The magnetization curve of the spin-½ Heisenberg comb

Each cell n ∈ ℤ has spins aₙ and bₙ of length ½ (ħ = 1), and

H = H₀ − h Sᶻ_total, with H₀ = Σₙ [aₙ·aₙ₊₁ − 0.5 aₙ·bₙ].

Bound M, the ground state's Sᶻ per cell, for h ≥ 0.

Bounds on energies, M and h are rounded outwards (lower ones down, upper ones up). Widths come from the printed bounds.

Let e(h) be the ground-state energy per cell. At h = 1.2, the translates of

K = 0.3 a₁·a₂ + 0.4 a₂·a₃ + 0.3 a₃·a₄ − 0.2 a₁·b₁ − 0.15 a₂·b₂ − 0.15 a₃·b₃ − 0.1 aᶻ₁ − 0.45 aᶻ₂ − 0.5 aᶻ₃ − 0.15 aᶻ₄ − 0.5 bᶻ₁ − 0.35 bᶻ₂ − 0.35 bᶻ₃

add up to H. The lowest sectors of K begin at −0.884 for total Sᶻ = ½ (35 states), −1.2263 for 3/2 (21), −1.222 for 5/2 (7) and −1.075 for 7/2 (1). So e(1.2) ≥ −1.227.

Below, L ≤ e comes in the same way from clusters of up to eleven spins, with optimized weights. These are separate certificates, which are not printed, and L(1.2) = −1.207 improves on the bound from K. A matrix-product state with ⟨H₀⟩ ≤ ε and magnetization m (both rounded safely) gives e ≤ U = ε − hm, rounded up. Reversing all spins shows that M ≥ 0 for h > 0. A ground state at h is a trial state at h′, so (h′ − h)M ≤ U(h) − L(h′), and the best h′ on each side gives the last column. A cluster certificate proves M = 1 for h > 1.781.

h | ε | m | U | L | proved M
0 | −0.5249 | 0 | −0.5249 | −0.545 | within ±0.41
0.2 | −0.4855 | 0.4875 | −0.583 | −0.605 | 0.19 to 0.60
0.4 | −0.4662 | 0.5572 | −0.689 | −0.707 | 0.42 to 0.64
0.6 | −0.4484 | 0.5931 | −0.8042 | −0.821 | 0.49 to 0.68
0.8 | −0.4242 | 0.6276 | −0.9262 | −0.943 | 0.54 to 0.71
1 | −0.391 | 0.6644 | −1.0554 | −1.074 | 0.58 to 0.74
1.2 | −0.345 | 0.7062 | −1.1924 | −1.207 | 0.62 to 0.78
1.4 | −0.279 | 0.7567 | −1.3383 | −1.3475 | 0.66 to 0.84
1.6 | −0.1741 | 0.8263 | −1.4961 | −1.5053 | 0.74 to 0.90
1.8 | 0.125 | 1 | −1.675 | −1.675 | 1

The trial magnetization rises at every step of this grid until it saturates.

At h = 0.8, the rows 0.4 and 1.2 give (−0.707 + 0.9262)/0.4 ≤ M ≤ (−0.9262 + 1.207)/0.4. That interval depends on the cluster (a run of sites in the order a₁, b₁, a₂, …) as follows. The row a₁…a₄ beats the −1.227 of K on the same cluster, because K has simple weights in place of the optimal ones.

best of up to three clusters of each length, by the sum of both L | L(0.4) | L(1.2) | M(0.8) | width, as a part of saturation | time
a₁b₁a₂ | −0.974 | −1.368 | 0 to 1 | 100% | 0.04 s
a₁…b₂ | −0.966 | −1.366 | 0 to 1 | 100% | 0.04 s
a₁…a₃ | −0.753 | −1.27 | 0.43 to 0.86 | 43% | 0.05 s
a₁…b₃ | −0.751 | −1.269 | 0.43 to 0.86 | 43% | 0.04 s
a₁…a₄ | −0.733 | −1.222 | 0.48 to 0.74 | 26% | 0.06 s
a₁…b₄ | −0.733 | −1.222 | 0.48 to 0.74 | 26% | 0.09 s
a₁…a₅ | −0.717 | −1.208 | 0.52 to 0.71 | 19% | 0.3 s
a₁…b₅ | −0.717 | −1.208 | 0.52 to 0.71 | 19% | 0.6 s
first table (up to 11 spins) | −0.707 | −1.207 | 0.54 to 0.71 | 17% | 2 s

The rounded table can't prove an exactly flat plateau, but it limits how wide one can be. A state of magnetization M has ⟨H₀⟩ ≥ L + hM for every row of the first table. To be a ground state it must lie at or below every trial energy, which is possible only between the fields listed here for chosen values of M.

M | ⟨H₀⟩ ≥ | lowest h | highest h
0 | −0.545 | 0 | (−0.4855 + 0.545)/0.4875 ≤ 0.13
1/2 | −0.505 | (−0.505 + 0.5249)/0.5 ≥ 0.03 | (−0.4484 + 0.505)/(0.5931 − 0.5) ≤ 0.61